Proving Temple's hypothesis for ¹A′, ³A′ and ³A″ in CH₂⁶⁺ (isosceles triangle with apex angle 90°, R = 1 bohr)

Two electrons move in the continuum around fixed nuclei: C and H(2) are each a distance R from H(1), at an angle of 90°, where R = 1. In atomic units Ĥ = h₁ + h₂ + 1/r₁₂, with h = −∇²/2 − 6/r_C − 1/r_H(1) − 1/r_H(2). Energies omit the nuclear repulsion, 1/1 + 6/1 + 6/1.414 ≈ 11.243. The point group is Cs, with C at (0.28, 0, 0), H(1) at (−0.61, −0.45, 0) and H(2) at (−1.06, 0.45, 0). In each of the sectors ¹A′ (totally symmetric), ³A′ and ³A″ (transforming like z), the levels are E₀ ≤ E₁ ≤ …, with each multiplet counted once. How much repulsion must a bound on E₁ keep for Temple's inequality to bound E₀?

Bounds are rounded outwards (lower ones and ρ down, upper ones up). Gaps and widths come from the printed numbers, and the gaps are rounded up.

For a normalized ψ of K symmetrized correlated Gaussians, λ = ⟨Ĥ⟩ is an upper bound and r = (Ĥ − λ)ψ is the residual. If λ < ρ ≤ E₁, then (Ĥ − E₀)(Ĥ − ρ) ≥ 0, which gives Temple's E₀ ≥ λ − ‖r‖²/(ρ − λ). Even with half its kinetic energy, h is certified to stay above −40. So with T the electrons' kinetic energy and any s > 0, Ĥ + c ≥ (T + s)/2 for c = 80 + s/2. Dividing the product by Ĥ + c discounts the residual's short wavelengths, and gives the weighted bound E₀ ≥ λ − μ(ρ + c)/(ρ − λ) for a certified μ ≥ 2⟨r|(T + s)⁻¹|r⟩. Both norms are rounded up far enough to cover the rounding of λ.

The states of h below −1.55 are counted by the eigenvalues above 1 of its Birman–Schwinger kernel. Expanding that in 1950 Sturmians, with a bound on the rest, shows that eigenvalue number 31 is at most 0.944, so there are only 30: 20×a′ + 10×a″. Gaussian orbitals |i⟩ approximate those, and 11×a′ + 4×a″ more, marked °, allow for correlation. Bounds on their residuals prove h ≥ Σ eᵢ|i⟩⟨i| − 1.55(1 − P), where P projects on all 45. These are the main ones used below, with their radius about the centre of charge, their mean inverse distance from each kind of centre (which shows where they sit) and their e:

orbital | √⟨r²⟩ | ⟨1/r_C⟩ | ⟨1/r_H(1)⟩ | ⟨1/r_H(2)⟩ | e
1a′ | 0.399 | 6.00 | 1.00 | 0.71 | −19.718
2a′ | 0.828 | 1.46 | 1.71 | 1.08 | −7.036
3a′ | 0.897 | 1.51 | 0.95 | 0.78 | −6.134
1a″ | 0.894 | 1.54 | 0.91 | 0.69 | −6.043
4a′ | 1.1 | 1.56 | 0.68 | 0.54 | −5.692
5a′ | 1.4 | 0.95 | 0.95 | 1.43 | −4.037
6a′ | 1.4 | 0.88 | 1.15 | 0.85 | −3.690
2a″ | 1.5 | 0.81 | 0.82 | 0.76 | −3.432
7a′ | 1.8 | 0.75 | 0.77 | 0.60 | −3.248
3a″ | 1.6 | 0.76 | 0.68 | 0.59 | −3.168
9a′ | 2.0 | 0.73 | 0.56 | 0.48 | −2.971
4a″ | 2.0 | 0.74 | 0.54 | 0.45 | −2.935
7a″ | 2.9 | 0.47 | 0.47 | 0.44 | −1.941
22a′° | 1.9 | 1.05 | 0.98 | 1.00 | −0.761
11a″° | 2.0 | 1.18 | 0.65 | 0.53 | −0.610
29a′° | 0.59 | 4.55 | 1.16 | 0.76 | 8.903

Without repulsion a configuration has its bare energy, the sum of its e. A state with an electron outside P is only known to lie above −19.718 − 1.55 = −21.268, a ceiling on every bound from these orbitals. Bazley's projection restores part of the repulsion: by Cauchy–Schwarz, 1/r₁₂ is at least the operator that is (Q r₁₂ Q)⁻¹ on a set Q of configurations and 0 elsewhere, so that replacement lowers every level. A bound is set either by an eigenvalue of the matrix inside Q or by something left outside. Q starts from the lowest two configurations. Each later step adds the lowest one outside if that holds the bound down, and otherwise the one that gains most at that step. The first few give a certificate: with their bare energies D on a diagonal and a rounded matrix M ≥ Q r₁₂ Q, completing squares in D + M⁻¹ − x leaves as many negative ones as there are eigenvalues below x. That is done with the exact M⁻¹ and shown rounded, without terms under 0.0005, and rounding M and x can leave it a little below the table's row for the same configurations. The conclusions use each table's last row, and not these short certificates. Each table also shows how far below λ the two bounds on E₀ fall with that ρ, rounded up.

¹A′ has 31·32/2 (a′⊗a′) + 14·15/2 (a″⊗a″) = 601 configurations. With K = 128 (15 s), λ = −35.8301208, ‖r‖² = 6.81, s = 20, c = 90 and μ = 4.46×10⁻⁶.

added to Q | its bare energy | ρ set by | ρ | ρ − λ | Temple gap | weighted gap
nothing |  | 1a′ 2a′ | −26.754 | 9.0761208 | 0.751 | 0.0000311
(1a′)² | −19.718 − 19.718 = −39.436 | 1a′ 2a′ | −26.754 | 9.0761208 | 0.751 | 0.0000311
1a′ 2a′ | −19.718 − 7.036 = −26.754 | 1a′ 3a′ | −25.852 | 9.9781208 | 0.683 | 0.0000287
1a′ 3a′ | −19.718 − 6.134 = −25.852 | Q's matrix | −25.656 | 10.1741208 | 0.670 | 0.0000283
1a′ 5a′ | −19.718 − 4.037 = −23.755 | Q's matrix | −25.616 | 10.2141208 | 0.667 | 0.0000282
1a′ 7a′ | −19.718 − 3.248 = −22.966 | Q's matrix | −25.601 | 10.2291208 | 0.666 | 0.0000281
1a′ 29a′° | −19.718 + 8.903 = −10.815 | Q's matrix | −25.586 | 10.2441208 | 0.665 | 0.0000281
all 601 |  | Q's matrix | −25.450 | 10.3801208 | 0.657 | 0.0000278

Dropping the repulsion already gives ρ > λ. For the first three, with x = −25.658:

rows of M | rows of M⁻¹, to four decimals | diagonal of D + M⁻¹ − x
0.366  −0.067  0.004 | 2.7689  0.1999  −0.0084 | −11.0091
−0.067  0.927  −0.020 | 0.1999  1.0937  0.0251 | −0.0023
0.004  −0.020  0.840 | −0.0084  0.0251  1.1911 | 0.9971

The quadratic form is about −11.009(v₁ − 0.018v₂ + 0.001v₃)² + 0.997(v₃ + 0.025v₂)² + 0.0007v₂². Outside Q nothing is below 1a′ 4a′ at −25.410, so E₁ ≥ −25.658, against the table's −25.656.

³A′ has 31·30/2 (a′⊗a′) + 14·13/2 (a″⊗a″) = 556 configurations. With K = 256 (48 s), λ = −25.56368, ‖r‖² = 6.22, s = 20, c = 90 and μ = 2.86×10⁻⁵.

added to Q | its bare energy | ρ set by | ρ | ρ − λ | Temple gap | weighted gap
nothing |  | 1a′ 3a′ | −25.852 | −0.28832 | no bound | no bound
1a′ 2a′ | −19.718 − 7.036 = −26.754 | Q's matrix | −25.711 | −0.14732 | no bound | no bound
1a′ 3a′ | −19.718 − 6.134 = −25.852 | 1a′ 4a′ | −25.410 | 0.15368 | 40.5 | 0.01203
1a′ 4a′ | −19.718 − 5.692 = −25.410 | Q's matrix | −24.721 | 0.84268 | 7.39 | 0.00222
1a′ 9a′ | −19.718 − 2.971 = −22.689 | Q's matrix | −24.692 | 0.87168 | 7.14 | 0.00215
1a′ 6a′ | −19.718 − 3.690 = −23.408 | Q's matrix | −24.682 | 0.88168 | 7.06 | 0.00212
1a′ 22a′° | −19.718 − 0.761 = −20.479 | Q's matrix | −24.673 | 0.89068 | 6.99 | 0.00210
all 556 |  | Q's matrix | −24.572 | 0.99168 | 6.28 | 0.00189

In this order it takes two configurations to lift ρ above λ. For the first three, with x = −24.722:

rows of M | rows of M⁻¹, to four decimals | diagonal of D + M⁻¹ − x
0.959  −0.018  −0.062 | 1.0475  0.0206  0.0678 | −0.9845
−0.018  0.885  0.009 | 0.0206  1.1305  −0.0093 | 0.0005
−0.062  0.009  0.955 | 0.0678  −0.0093  1.0516 | 0.3636

The quadratic form is about −0.984(v₁ − 0.021v₂ − 0.069v₃)² + 0.368(v₃ − 0.021v₂)² + 0.0007v₂². Outside Q nothing is below 1a′ 5a′ at −23.755, so E₁ ≥ −24.722, against the table's −24.721.

³A″ has 31·14 (a′⊗a″) = 434 configurations. With K = 256 (77 s), λ = −24.431805, ‖r‖² = 6.42, s = 20, c = 90 and μ = 2.03×10⁻⁵.

added to Q | its bare energy | ρ set by | ρ | ρ − λ | Temple gap | weighted gap
nothing |  | 1a′ 2a″ | −23.150 | 1.281805 | 5.01 | 0.001059
1a′ 1a″ | −19.718 − 6.043 = −25.761 | 1a′ 2a″ | −23.150 | 1.281805 | 5.01 | 0.001059
1a′ 2a″ | −19.718 − 3.432 = −23.150 | 1a′ 3a″ | −22.886 | 1.545805 | 4.16 | 0.000882
1a′ 3a″ | −19.718 − 3.168 = −22.886 | 1a′ 4a″ | −22.653 | 1.778805 | 3.61 | 0.000769
1a′ 4a″ | −19.718 − 2.935 = −22.653 | Q's matrix | −22.482 | 1.949805 | 3.30 | 0.000703
1a′ 7a″ | −19.718 − 1.941 = −21.659 | Q's matrix | −22.465 | 1.966805 | 3.27 | 0.000698
1a′ 11a″° | −19.718 − 0.610 = −20.328 | Q's matrix | −22.453 | 1.978805 | 3.25 | 0.000693
all 434 |  | Q's matrix | −22.412 | 2.019805 | 3.18 | 0.000680

Dropping the repulsion already gives ρ > λ. For the first three, with x = −22.482:

rows of M | rows of M⁻¹, to four decimals | diagonal of D + M⁻¹ − x
0.870  −0.148  0.005 | 1.1686  0.1127  −0.0026 | −2.1104
−0.148  1.534  −0.016 | 0.1127  0.6628  0.0065 | −0.0052
0.005  −0.016  1.536 | −0.0026  0.0065  0.6511 | 0.2471

The quadratic form is about −2.110(v₁ − 0.053v₂ + 0.001v₃)² + 0.247(v₃ + 0.026v₂)² + 0.0007v₂². Outside Q nothing is below 1a′ 4a″ at −22.653, so E₁ ≥ −22.653.

Below, E₀ is enclosed by λ and the smallest gap. Separate Ritz calculations bound E₁ from above. The width of E₀'s enclosure is given relative to the ionization energy (the ion's ground energy, from a separate trial function, less this level's upper bound: −19.711 + 35.830 = 16.119 for ¹A′, −19.711 + 25.563 = 5.852 for ³A′, −19.711 + 24.431 = 4.720 for ³A″).

sector | leading configurations of E₀ → E₁ (uncertified) | E₀ | width | E₁ | E₁ − E₀
¹A′ | (1a′)² (99%) → 1a′ 2a′ (96%) | [−35.8301486, −35.8301208] | 0.00017% | [−25.45, −25.404] | [10.380, 10.427]
³A′ | 1a′ 2a′ (98%) → 1a′ 3a′ (97%) | [−25.56557, −25.56368] | 0.032% | [−24.572, −24.546] | [0.991, 1.020]
³A″ | 1a′ 1a″ (98%) → 1a′ 2a″ (96%) | [−24.432485, −24.431805] | 0.014% | [−22.412, −22.384] | [2.019, 2.049]

The second Ritz value of ψ's Gaussians, −25.190 in ¹A′, −24.412 in ³A′ and −22.351 in ³A″, is above E₁ and would be a false ρ. The lowest triplet is ³A′, as the same methods give ³A″ ≥ −24.432485.